Moment hierarchy for the spin-1/2 Heisenberg model on the bond-decorated martini lattice, J = (1, 0.5, 1)

Spins 1/2 sit on the infinite martini lattice with an extra site on every bond. Its 2D cell has ten sites (A1 to A3, B, C1 to C3, D1 to D3), and D2(0,1) is D2 shifted by (0,1) cells. Each cell's twelve bonds form three symmetry classes:
class 1, J₁ = 1: A1–C1, A1–C3, A2–C1, A2–C2, A3–C2, A3–C3 (making hexagons)
class 2, J₂ = 0.5: A1–D2, A2–D1, A3–D3 (making dimers)
class 3, J₃ = 1: B–D1, B–D2(0,1), B–D3(1,0) (making three-arm stars)
H = Σ J Sᵢ·Sⱼ counts each bond once, with ħ = 1. Bound the ground-state energy per site, e.

Bounds and proved ranges are rounded outwards (lower ends down, upper ends up), and a tiny safety margin can shift even round values. Gaps and percentages come from the printed numbers.

Let c₁, c₂, c₃ be the means of ⟨S·S⟩ over each class. Then e = 0.6 c₁ + 0.15 c₂ + 0.3 c₃. Squares give a first bound. Their four-spin terms cancel by S×S = iS, and an unbonded pair is given its extreme S·S.
Let S be A1's spin, and L₁ the sum over C1, C3 and L₂ the spin of D2. For U = −2.14 S − 0.5 L₁ − 0.21 L₂ + iS×(L₁ + 0.43 L₂) and V = 1.07 + S·(L₁ + 0.43 L₂),
  0 ≤ U†·U + V² = 4.5796 + 6.56 S·L₁ + 3.2939 S·L₂ + L₁² + 0.855 L₁·L₂ + 0.182775 L₂².
On average S·L₁ = 2c₁, S·L₂ = c₂, L₁² ≤ 2, L₁·L₂ ≤ 0.5 and L₂² = 0.75, so 13.12 c₁ + 3.2939 c₂ ≥ −1143069/160000.
Let S be B's spin, and L₃ the sum over D1, D2(0,1), D3(1,0). For U = −2.5 S − 0.5 L₃ + iS×L₃ and V = 1.25 + S·L₃,
  0 ≤ U†·U + V² = 6.25 + 8S·L₃ + L₃².
On average S·L₃ = 3c₃ and L₃² ≤ 3.75, so 24c₃ ≥ −10.
Multiplying by 0.04573 and 0.0125 and adding gives e ≥ −0.45171 + R, with the remainder R = 0.00003 c₁ − 0.00064 c₂ (rounded away from zero). Since c₁ ≥ −3/4 and c₂ ≤ 1/4, R ≥ −0.00019. So e ≥ −0.4519.

Any state bounds e from above. These repeat a unit along the given cell vectors, perhaps with commuting or disjoint gates on top, so that interval arithmetic can evaluate them on the infinite lattice.
optimized unit | repeated by | e ≤
ten unentangled spins | (1,0) (0,1) | −0.2625 + 10⁻⁶
ten spins with 12 commuting gates exp(−iθSᶻSᶻ), one a bond, in local axes | (1,0) (0,1) | −0.3954
one 10-site cluster | (1,0) (0,1) | −0.4151
two 10-site clusters joined by four 4-site gates | (1,0) (1,−2) | −0.4200

The matrix ⟨P†Q⟩ over any list of operators is positive semidefinite in every state. A ground state averaged over symmetries keeps its energy, so entries can be equated under translations and 6 point operations, and many vanish or coincide by spin symmetries and time reversal. Optimizing over the remaining entries, or moments, is a semidefinite program, whose dual certificate is verified in interval arithmetic. Lists are centred on A1, B, C1 and D1, with 1 included, and reach is the sum of an operator's sites' distances from the centre, in bonds. For example, with A1, C1, D2 as sites 0 to 2, the matrix's real part, summed over components, includes
P \ Q | S₀ | S₁ | S₂ | iS₀×S₁ | iS₀×S₂
S₀ | 3/4 | c₁ | c₂ | −c₁ | −c₂
S₁ | c₁ | 3/4 | ⟨S₁·S₂⟩ | c₁ | 0
S₂ | c₂ | ⟨S₁·S₂⟩ | 3/4 | 0 | c₂
iS₀×S₁ | −c₁ | c₁ | 0 | 3/8 − (1/2)c₁ | (1/2)⟨S₁·S₂⟩
iS₀×S₂ | −c₂ | 0 | c₂ | (1/2)⟨S₁·S₂⟩ | 3/8 − (1/2)c₂

rung | operators added (how many at each centre) | moments | e ≥ | relative gap to −0.4200 | uncertified c₁, c₂, c₃ | seconds
1 | Sᵢ to reach 1 (4+4+3+3) | 8 | −0.7876 | 88% | −0.75, −0.75, −0.75 | <0.1
2 | Sᵢ to reach 8 (58+58+56+58) | 206 | −0.7876 | 88% | −0.75, −0.75, −0.75 | 0.1
3 | Sᵢ·Sⱼ on bonds to reach 7 (16+18+15+18) | 259 | −0.5569 | 33% | −0.56, −0.43, −0.52 | 0.2
4 | Sᵢ×Sⱼ on bonds to reach 9 (24+30+20+24) | 443 | −0.4445 | 5.8% | −0.45, −0.31, −0.43 | 0.4
5 | rank-2 SᵢSⱼ on bonds to reach 7 (16+18+15+18) | 443 | −0.4445 | 5.8% | −0.45, −0.31, −0.43 | 0.6
6 | products of spins two steps apart to reach 4 (39+36+36+33) | 842 | −0.4345 | 3.5% | −0.45, −0.29, −0.41 | 1
7 | three-spin products to reach 3 (24+24+20+20) | 1386 | −0.4264 | 1.5% | −0.44, −0.25, −0.41 | 2
8 | Sᵢ·Sⱼ on bonds to reach 15 (60+60+60+60); Sᵢ×Sⱼ on bonds to reach 15 (60+60+60+60); rank-2 SᵢSⱼ on bonds to reach 15 (60+60+60+60); products of spins two steps apart to reach 10 (120+144+105+132); three-spin products to reach 8 (64+60+48+44) | 4279 | −0.4262 | 1.5% | −0.44, −0.25, −0.41 | 38
Rank 2 is the symmetric traceless part of the tensor product, and pairs two steps apart get all three products. Three-spin products live on connected triples, as Sᵢ(Sⱼ·Sₖ) and Sᵢ·(Sⱼ×Sₖ). The levels of a three-arm star require 3c₃ ≥ −1.25, but rungs 1, 2, 3, 4 and 5 have −2.25, −2.25, −1.56, −1.29 and −1.29. Rung 6 has −1.23.

Starting from rung 7's −0.4264, each group of operators is either dropped or extended by one shell, and the extensions' gains were used to choose rung 8:
operators | e ≥ if dropped | next reach (how many) | moments | e ≥ if extended
Sᵢ | −0.4286 | not run | – | –
Sᵢ·Sⱼ on bonds | −0.4266 | 9 (24+30+20+24) | 1460 | −0.4264
Sᵢ×Sⱼ on bonds | −0.4305 | 11 (32+36+30+36) | 1554 | −0.4264
rank-2 SᵢSⱼ on bonds | −0.4264 | 9 (24+30+20+24) | 1460 | −0.4264
products of spins two steps apart | −0.4273 | 6 (60+63+54+60) | 1638 | −0.4263
three-spin products | −0.4345 | 5 (24+24+28+28) | 1499 | −0.4264
Dropping three-spin products costs most, 0.0081 or 127% of that rung's gap. Adding Sᵢ·Sⱼ on bonds gained 0.2307 at first, but only 0.0002 of that is lost by dropping them now.

Rung 8 raises the −0.4519 worked out above to −0.4262, with a separate certificate that isn't printed. So −0.4262 ≤ e ≤ −0.4200, which is 0.1575 to 0.1637 below the unentangled state's −0.2625. Quantum Monte Carlo on 1000 sites at temperature 1/40 gives an uncertified −0.4207 ± 0.0001, 89% of the way from the lower bound to the upper. Minimizing and maximizing a mean under rung 7 and e ≤ −0.4200 bounds it too.
symmetry-averaged mean | rung 8, uncertified | best trial state | proved range
c₁ | −0.443 | −0.445 | −0.463 to −0.406
c₂ | −0.248 | −0.201 | −0.367 to −0.120
c₃ | −0.411 | −0.409 | −0.417 to −0.384
S·S on A1–B(0,−1) (2 steps) | 0.116 | not run | 0.016 to 0.187
S·S on A1–A2 (2 steps) | 0.199 | not run | 0.138 to 0.235
S·S on A1–C2 (3 steps) | −0.209 | not run | −0.300 to −0.112
S·S on A1–D1(0,−1) (3 steps) | −0.130 | not run | not run
S·S on A1–A2(0,−1) (4 steps) | 0.072 | not run | not run

At other values of J₂, rung 7 and a state with commuting gates, its repeating unit and angles chosen afresh for each row, give these bounds, beside the rung's uncertified means:
J₂ | e ≥ | e ≤ | relative gap | c₁ | c₂ | c₃ | S·S on A1–B(0,−1)
−0.1 | −0.4062 | −0.3696 | 9.9% | −0.47 | 0.06 | −0.42 | −0.03
0.1 | −0.4063 | −0.3698 | 9.9% | −0.47 | −0.07 | −0.42 | 0.04
0.3 | −0.4137 | −0.3813 | 8.5% | −0.46 | −0.17 | −0.41 | 0.09
0.7 | −0.4435 | −0.4122 | 7.6% | −0.43 | −0.32 | −0.41 | 0.14
0.9 | −0.4640 | −0.4316 | 7.5% | −0.41 | −0.37 | −0.40 | 0.16
1.3 | −0.5136 | −0.4784 | 7.4% | −0.37 | −0.45 | −0.38 | 0.18